Closing an energy window from both sides: 12 electrons in 8 orbitals of the anion [NH-]Cl with its N–Cl bond stretched to 3.05 Å

The anion ClHN⁻ (SMILES [NH-]Cl), with its N–Cl bond stretched from 1.75 to 3.05 Å. It lies in the xy plane. Bond lengths in Å: N–H 1.04. We keep 12 electrons in 8 localized RHF/cc-pVDZ orbitals, and freeze the other 14. Filled in the mean field: 1 = s(Cl), 2 = σ(N–H), 3 = s(N), 4 = p(Cl), 5 = p′(Cl), 6 = pz(N). Empty: 7 = p(N), 8 = σ*(N–H).

H = Σ h_pq E_pq + ½ Σ (pq|rs)(E_pq E_rs − δ_qr E_ps), where E_pq = a_p†a_q + b_p†b_q, and a and b annihilate up and down electrons. Our bounds are for this finite model, defined by these rounded integrals, with h_pq = h_qp, (pq|rs) = (qp|rs) = (rs|pq) and all others zero. Repulsion integrals under 6 were replaced by their mean field. All energies are in millihartree.
h11 = −4106, h22 = −4456, h33 = −4534, h44 = −3428, h55 = −3460, h66 = −4202, h77 = −4344, h88 = −3406, h12 = −2, h13 = −7, h14 = 100, h15 = −139, h17 = −51, h23 = −298, h24 = 6, h25 = −4, h27 = 54, h28 = −634, h34 = 10, h35 = −22, h37 = 126, h38 = −9, h45 = 50, h47 = −83, h57 = 107, h58 = −12, h78 = −2
(11|11) = 568, (11|22) = 163, (11|33) = 175, (11|44) = 506, (11|55) = 504, (11|66) = 170, (11|77) = 192, (11|88) = 159, (22|22) = 767, (22|33) = 488, (22|44) = 168, (22|55) = 171, (22|66) = 562, (22|77) = 564, (22|88) = 671, (33|33) = 755, (33|44) = 177, (33|55) = 188, (33|66) = 634, (33|77) = 654, (33|88) = 489, (44|44) = 496, (44|55) = 440, (44|66) = 174, (44|77) = 195, (44|88) = 164, (55|55) = 492, (55|66) = 182, (55|77) = 204, (55|88) = 167, (66|66) = 667, (66|77) = 615, (66|88) = 523, (77|77) = 704, (77|88) = 529, (88|88) = 648
(14|14) = 108, (15|15) = 108, (23|23) = 20, (26|26) = 47, (27|27) = 43, (28|28) = 169, (36|36) = 108, (37|37) = 112, (38|38) = 44, (45|45) = 28, (47|47) = 9, (57|57) = 15, (67|67) = 34, (68|68) = 26, (78|78) = 27
(11|17) = 12, (11|27) = −9, (11|28) = 9, (11|37) = −21, (11|45) = 6, (11|47) = −36, (11|57) = 48, (11|58) = 6, (22|14) = −19, (22|15) = 19, (22|23) = 39, (22|28) = 50, (22|38) = 60, (22|45) = −11, (22|47) = 37, (22|57) = −49, (33|14) = −15, (33|15) = 27, (33|23) = −9, (33|28) = 146, (33|38) = −64, (33|45) = −12, (33|47) = 43, (33|57) = −58, (33|78) = 6, (44|17) = 10, (44|27) = −9, (44|28) = 9, (44|37) = −20, (44|45) = 6, (44|47) = −34, (44|57) = 37, (55|17) = 10, (55|27) = −9, (55|28) = 12, (55|37) = −22, (55|47) = −27, (55|57) = 44, (66|14) = −16, (66|15) = 24, (66|23) = 32, (66|28) = 141, (66|45) = −11, (66|47) = 40, (66|57) = −53, (77|14) = −19, (77|15) = 26, (77|23) = 32, (77|28) = 153, (77|37) = −9, (77|45) = −14, (77|47) = 46, (77|57) = −61, (88|14) = −18, (88|15) = 18, (88|23) = 19, (88|28) = 22, (88|38) = 43, (88|45) = −10, (88|47) = 34, (88|57) = −44
(14|17) = −12, (15|17) = 16, (23|28) = 25, (23|38) = 23, (26|36) = 41, (26|68) = 28, (27|37) = 39, (27|78) = 30, (28|38) = −16, (28|47) = 12, (28|57) = −16, (34|37) = 10, (35|37) = −14, (36|68) = 23, (37|78) = 24, (47|57) = −11

We want a narrow window on the energy E of the lowest singlet. Is the lower bound or the trial state more at fault? The variational 2-RDM (two-electron reduced density matrix) lower bound, or bootstrap, is a semidefinite program. Its unknowns are the one- and two-body moments (expectation values), and it minimizes ⟨H⟩ under conditions that the true state meets. The moments that it finds, the minimizer, need not be those of any state. They can be taken real, and averaged over spin rotations and the changes of orbitals' signs that leave H unchanged. We start with the sum rules ⟨N⟩ = 12, ⟨E_pq N⟩ = 12⟨E_pq⟩ and ⟨S²⟩ = 0, and with ⟨O†O⟩ ≥ 0 for every O that removes two electrons (the P condition), adds two (Q) or moves one (G). At each step we try further conditions, going on to larger ones, up to a limit, if none gains much. We shortlist them by their results, and from that list keep the cheapest that gains at least three quarters as much as the best. We then try some larger trial states, and take the smallest that would gain more than that condition did. As if full CI were out of reach, we allow at most 285 coefficients.

For orbital 1, say, α1 = a1†a1, β1 = b1†b1, α1′ = 1 − α1, n1 = E11, and m1 = 2 − n1. A configuration lists the number of electrons in each orbital. The upper bound comes from a cheap configuration-interaction (CI) trial state, here CI in the configurations 22222200, 22222020, 20222202, 22022220, 21122220 and 20222220, at −26693.276. Its main configurations, with their weights rounded down, are 22222200 92.5%, 22222020 5.7%, 22022220 0.88%, 20222202 0.80%, 20222220 0.03%. We start from the minimizer's likeliest configuration, and add others, now and later, in order of their gains in perturbation theory. Numbers are computed in floating point unless they are called proved. Proved bounds are rounded outwards. Unproved energies and gains can be off by 1 in their last digit, as we round them so that they add up. Working uses the printed numbers, an expectation value given without working uses the unrounded moments, and a 0 may be a small number rounded.

Step 1. P, Q and G give −26701.826, which leaves a gap of 8.550. We show a few of the moments, rounded, in units of 10⁻⁴. We mostly pick ones that differ a lot from the trial state's, or that a test below depends on.
moment | meaning | trial state | minimizer
n7 | electrons in p(N) | 1328 | 1650
m2m3 | holes in σ(N–H) times holes in s(N) | 0 | 112
m2n8 | holes in σ(N–H) times electrons in σ*(N–H) | 320 | 497
n7n8 | electrons in p(N) times electrons in σ*(N–H) | 0 | 231
E32 | an electron from σ(N–H) to s(N) | −8 | 68
E32² | a pair from σ(N–H) to s(N) | 37 | 117
E82² | a pair from σ(N–H) to σ*(N–H) | −1722 | −2067
Against the trial state, the minimizer changes the terms of H that move no electrons by +13.16. Among the others, it saves most on moving a pair from σ(N–H) to σ*(N–H) (−5.83), then an electron from σ(N–H) to s(N) (−3.69), then a pair from s(N) to σ*(N–H) (−2.47).
With K = n7 + n8 electrons excited, ⟨K(K − 1)⟩/⟨K⟩ would be 1 for double excitations alone. It is 1.00 in the trial state and 1.19 in the minimizer, whose excitations come in larger bunches.

Erdahl's T1 condition is ⟨O†O + OO†⟩ ≥ 0 for any sum O of products of three annihilators. The three-body terms cancel. T2 is like T1, but for products of a creator followed by two annihilators. The negative eigenvalues of the whole T1 matrix, over spin orbitals, add up to −224 in those units, with most weight on products of the orbitals 228 (17%), 268 (16%), 288 (15%) and 677 (14%). Those of T2 add up to −2130, led by 7†28 (9%), 6†28 (8%), 3†28 (6%) and 8†28 (4%).

To find the numbered tests, we scan thousands of simple inequalities at the minimizer, and pick a few that it breaks, favouring short ones with a large estimated gain.

(1) This tests the amplitude for moving a pair from σ(N–H) to s(N) with the T1 operators u = a2b2a8 and v = a3b3a8, writing (u,v) for ⟨u†v + vu†⟩.
(u,u) = ⟨α2β2α8 + α2′β2′α8′⟩ = ⟨α8 + α2′β2′ − α2′α8 − β2′α8⟩ = 134 + 119 − 126 − 123 = 4
(v,v) = ⟨α3β3α8 + α3′β3′α8′⟩ = ⟨α8 + α3′β3′ − α3′α8 − β3′α8⟩ = 134 + 102 − 33 − 33 = 170
(u,v) = ⟨a3†b3†b2a2⟩ = 58
For O = 4u − v, (O,O) = 16(4) + 170 − 8(58) = −230, which is impossible. The trial state gives 82. Mixing in 230/312 ≈ 74% of the trial state would repair it, so alone it can close at most that much of the gap.

(2) This tests the amplitude for moving a pair from σ(N–H) to s(N) with the T2 operators u = b3†a2a8, v = b2†a3a8 and w = b3†a3a8.
(u,u) = ⟨α2β3′α8 + α2′β3α8′⟩ = ⟨α2′ − α2′β3′ − α2′α8 + β3′α8⟩ = 128 − 30 − 126 + 33 = 5
(v,v) = ⟨β2′α3α8 + β2α3′α8′⟩ = ⟨α3′ − β2′α3′ + β2′α8 − α3′α8⟩ = 120 − 30 + 123 − 33 = 180
(w,w) = ⟨α3β3′α8 + α3′β3α8′⟩ = ⟨α3′ − α3′β3′ − α3′α8 + β3′α8⟩ = 120 − 102 − 33 + 33 = 18
(u,v) = ⟨−a3†b3†b2a2⟩ = −58
(u,w) = ⟨−a3†a2 + a3†a2β3′ + a3†a2α8⟩ = −34 + 3 + 22 = −9
(v,w) = ⟨b3†b2α3′ − b3†b2α8⟩ = 3 − 20 = −17
For O = 3u + v + w, (O,O) = 9(5) + 180 + 18 + 6(−58) + 6(−9) + 2(−17) = −193, which is impossible. The trial state gives 90. So alone it can close at most 193/283 ≈ 68% of the gap.

Braces limit O to some orbitals. Three sets in braces give the orbitals for each of O's three factors. Doublet or quartet limits O to that spin. We can ask that a few orbitals have a positive reduced density matrix, with only the electron numbers and spins that the other orbitals can complete. Its higher moments are new unknowns, shared with any other condition on those orbitals.
A condition's cost is its number of Lagrange multipliers: one for an equation or inequality, and r(r + 1)/2 for each spin block with r rows, which makes 6304 for P, Q and G. Its least eigenvalue is that of its matrix at the current minimizer, in the moments' units, with a row for each distinct product of operators. Its gain is the rise in the bound when we add it and solve again. A density matrix has a row for each allowed state. Higher moments are chosen to make the least eigenvalue as large as possible, even where kept conditions share them.
To search for good orbitals for a type of condition, we estimate the gains of many choices, solve with up to three of the most promising, and list the best. Other candidates may just take the orbitals of a numbered test. In all we solve with 9 conditions, and list 7.
condition | cost | least eigenvalue | gain
(2) alone | 1 | – | 0.557
(1) alone | 1 | – | 0.395
T1 on {8}{2,3}{2,3} | 11 | −15 | 0.428
T1 on {2,3,7,8} | 220 | −19 | 0.722
quartet T2 on {2,3,5,8} | 300 | −22 | 1.389
(2) for every choice of orbitals | 336 | – | 0.557
density matrix of {2,3,4,8} | 507 | −1.6 | 1.642
We keep quartet T2 on {2,3,5,8}, and the gap falls to 7.161.

We can also lower the upper bound. The trial state has 6 coefficients, one for each spin-adapted configuration, and we try some with more.
trial state | coefficients | fall in energy
CI with a fixed number of electrons in each group of orbitals (2 in {1}, 2 in {2,8}, 2 in {3}, 2 in {4}, 2 in {5}, 2 in {6,7}) | 10 | −3.562
the same CI with 21122202, 20222022, 22022202 and 21221211 added | 11 | 4.337
CI with no singly occupied orbital (DOCI) | 28 | 2.567
multireference CISD (up to two electrons moved from 22222200, 22222020 or 22022220) | 180 | 6.124
We move to the same CI with 21122202, 20222022, 22022202 and 21221211 added, at −26697.613, and the gap falls to 2.824.

Step 2.
moment | meaning | trial state | minimizer
m2m3 | holes in σ(N–H) times holes in s(N) | 12 | 136
m2n8 | holes in σ(N–H) times electrons in σ*(N–H) | 410 | 463
n7n8 | electrons in p(N) times electrons in σ*(N–H) | 35 | 199
E72E73 | electrons from σ(N–H) to p(N) and from s(N) to p(N) | −84 | −261
E72E78 | electrons from σ(N–H) to p(N) and from σ*(N–H) to p(N) | 0 | −30

The negative eigenvalues of T1 add up to −179, led by 677 (19%), 228 (14%), 238 (14%) and 268 (13%). Those of T2 add up to −1503, led by 7†28 (10%), 6†38 (9%), 3†26 (7%) and 8†28 (4%).

(3) This tests the amplitude for moving two electrons from σ(N–H) and σ*(N–H) to p(N) with the T2 operators u = b7†a2a8, v = b8†a7a8 and w = b8†a2a7.
(u,u) = ⟨α2β7′α8 + α2′β7α8′⟩ = ⟨α8 + α2′β7 − α2′α8 − β7α8⟩ = 130 + 37 − 117 − 50 = 0
(v,v) = ⟨α7α8β8′ + α7′α8′β8⟩ = ⟨β8 + α7α8 − α7β8 − α8β8⟩ = 130 + 50 − 50 − 126 = 4
(w,w) = ⟨α2α7β8′ + α2′α7′β8⟩ = ⟨α7 − α2′α7 + α2′β8 − α7β8⟩ = 893 − 49 + 114 − 50 = 908
(u,v) = ⟨−a7†b7†b8a2⟩ = 15
(u,w) = ⟨−a8†b8†b7a7⟩ = −93
(v,w) = ⟨−a8†a2α7 + a8†a2β8⟩ = −(−19) + 8 = 27
For O = 9u − 7v + w, (O,O) = 81(0) + 49(4) + 908 − 126(15) + 18(−93) − 14(27) = −2838, which is impossible. The trial state gives 1584.

(4) This tests the amplitude for moving a pair from σ(N–H) to s(N) with the T1 operators u = a2b2a8, v = a2a7b8 and w = a3b3a8.
(u,u) = ⟨α2β2α8 + α2′β2′α8′⟩ = ⟨α8 + α2′β2′ − α2′α8 − β2′α8⟩ = 130 + 104 − 117 − 114 = 3
(v,v) = ⟨α2α7β8 + α2′α7′β8′⟩ = ⟨α2′ − α2′α7 − α2′β8 + α7β8⟩ = 120 − 49 − 114 + 50 = 7
(w,w) = ⟨α3β3α8 + α3′β3′α8′⟩ = ⟨α8 + α3′β3′ − α3′α8 − β3′α8⟩ = 130 + 89 − 44 − 44 = 131
(u,v) = ⟨−a7†b8†b2a8⟩ = −2
(u,w) = ⟨a3†b3†b2a2⟩ = 34
(v,w) = 0
For O = 4u + v − w, (O,O) = 16(3) + 7 + 131 + 8(−2) − 8(34) − 2(0) = −102, which is impossible. The trial state gives 14.8.

We solve with 10 conditions, and list 7.
condition | cost | least eigenvalue | gain
(4) alone | 1 | – | 0.042
(4) with any coefficients | 6 | −6.4 | 0.050
T1 on {2,3,7,8} | 220 | −11 | 0.245
(3) for every choice of orbitals | 336 | – | 0.087
density matrix of {2,3,4,8} | 507 | −1.6 | 0.273
density matrix of {2,3,7,8} | 507 | −3.0 | 0.719
quartet T2 on {3,6,7,8}†{2,6,7,8}{3,6,7,8} | 820 | −27 | 0.316
We keep the density matrix of {2,3,7,8}, and the gap falls to 2.105.

trial state | coefficients | fall in energy
the same CI with 21212211 and 20022222 added | 14 | 0.585
the same CI with 21212211, 20022222, 22211220, 21122022, 22222002, 22220220, 22022022 and 22122201 added | 20 | 1.405
CI with at most two singly occupied orbitals | 196 | 0.798
CISDT (up to three electrons moved from 22222200) | 231 | 0.155
We move to the same CI with 21212211, 20022222, 22211220, 21122022, 22222002, 22220220, 22022022 and 22122201 added, at −26699.018, and the gap falls to 0.700.

Step 3.
moment | meaning | trial state | minimizer
m6 | holes in pz(N) | 1600 | 1673
n7 | electrons in p(N) | 1774 | 1861
m6n7 | holes in pz(N) times electrons in p(N) | 3195 | 3336
E82 | an electron from σ(N–H) to σ*(N–H) | 4 | −99
E82E75 | electrons from σ(N–H) to σ*(N–H) and from p′(Cl) to p(N) | 393 | 484
Against the trial state, the minimizer changes the terms of H that move no electrons by +1.68. Among the others, it saves most on moving an electron from σ(N–H) to σ*(N–H) (−0.67), then two electrons from σ(N–H) and p′(Cl) to p(N) and σ*(N–H) (−0.29), then a pair from pz(N) to p(N) (−0.27).

The negative eigenvalues of T1 add up to −9, led by 278 (29%), 588 (29%), 488 (21%) and 667 (8%). Those of T2 add up to −198, led by 6†28 (10%), 2†58 (5%), 3†36 (4%) and 3†58 (4%).

T2′ extends T2 by letting each of its two squares add its own single annihilators, on any of the same orbitals, to O.
We solve with 19 conditions, and list 9. From a long list like this one we also drop some at random, but never the best of all.
condition | cost | least eigenvalue | gain
density matrix of {2,3,6,8} | 507 | −0.30 | 0.086
quartet T2 on {3,6,7,8}†{2,6,7,8}{3,6,7,8} | 820 | −2.2 | 0.014
quartet T2 on {2,3,6,7,8} | 1275 | −4.1 | 0.052
quartet T2 on {2,3,6,7,8}†{2,5,6,8}{3,5,6,8} | 1275 | −4.1 | 0.046
T1 on {4,5,7}{2,3,6,8}{2,3,6,8} | 1347 | −3.3 | 0.034
quartet T2 on {2,3,4,5,6,8} | 4095 | −3.9 | 0.059
quartet T2 on {2,3,5,6,8}†{2,4,5,6,7,8}{3,4,5,6,7,8} | 5565 | −4.1 | 0.106
T1 on {2,3,4,5,6,7,8} | 6958 | −3.9 | 0.050
T2′ on {2,3,4,5,6,7,8}†{2,3,6,8}{2,3,6,8} | 8904 | −4.0 | 0.058
The last addition has cut the gain of quartet T2 on {3,6,7,8}†{2,6,7,8}{3,6,7,8} from 0.316 to 0.014. We keep the density matrix of {2,3,6,8}, and the gap falls to 0.614.

trial state | coefficients | fall in energy
the same CI with 21222021 and 22212210 added | 22 | 0.133
the same CI with 21222021, 22212210, 22202220, 22222011, 22221210, 21211221, 21220221 and 22121220 added | 29 | 0.343
CISD (up to two electrons moved from 22222200) | 91 | −1.400
multireference CISD (up to two electrons moved from 22222200 or 22222020) | 141 | 0.132
We move to the same CI with 21222021 and 22212210 added, at −26699.151, and the gap falls to 0.481.

We stop here, as the conditions' gains have become small next to their total so far.

These three additions cost 1314. Leaving out each addition in turn would lose 0.002, 0.317 and 0.086. For comparison, with the last trial state, P, Q and G would leave 1.606 with all of T1 at a cost of 15792, or 0.348 with all of T2′ at a cost of 164856.

For the conditions that we kept, the Lagrange multipliers write H as a constant plus terms with nonnegative expectation values (a sum-of-squares certificate, too long to print). Rounding them and the trial state, checking in exact arithmetic and rounding the result outwards proves −26699.633 ≤ E ≤ −26699.150.
Evaluating the certificate in the trial state shows where the remaining gap is, rounded so as to add up: 0.016 in P, 0.125 in Q, 0.259 in G, 0.007 in quartet T2 on {2,3,5,8}, 0.058 in the density matrix of {2,3,7,8} and 0.016 in the density matrix of {2,3,6,8}. Full CI, which is affordable here, gives −26699.480, so 0.329 of the gap is the trial state's own error.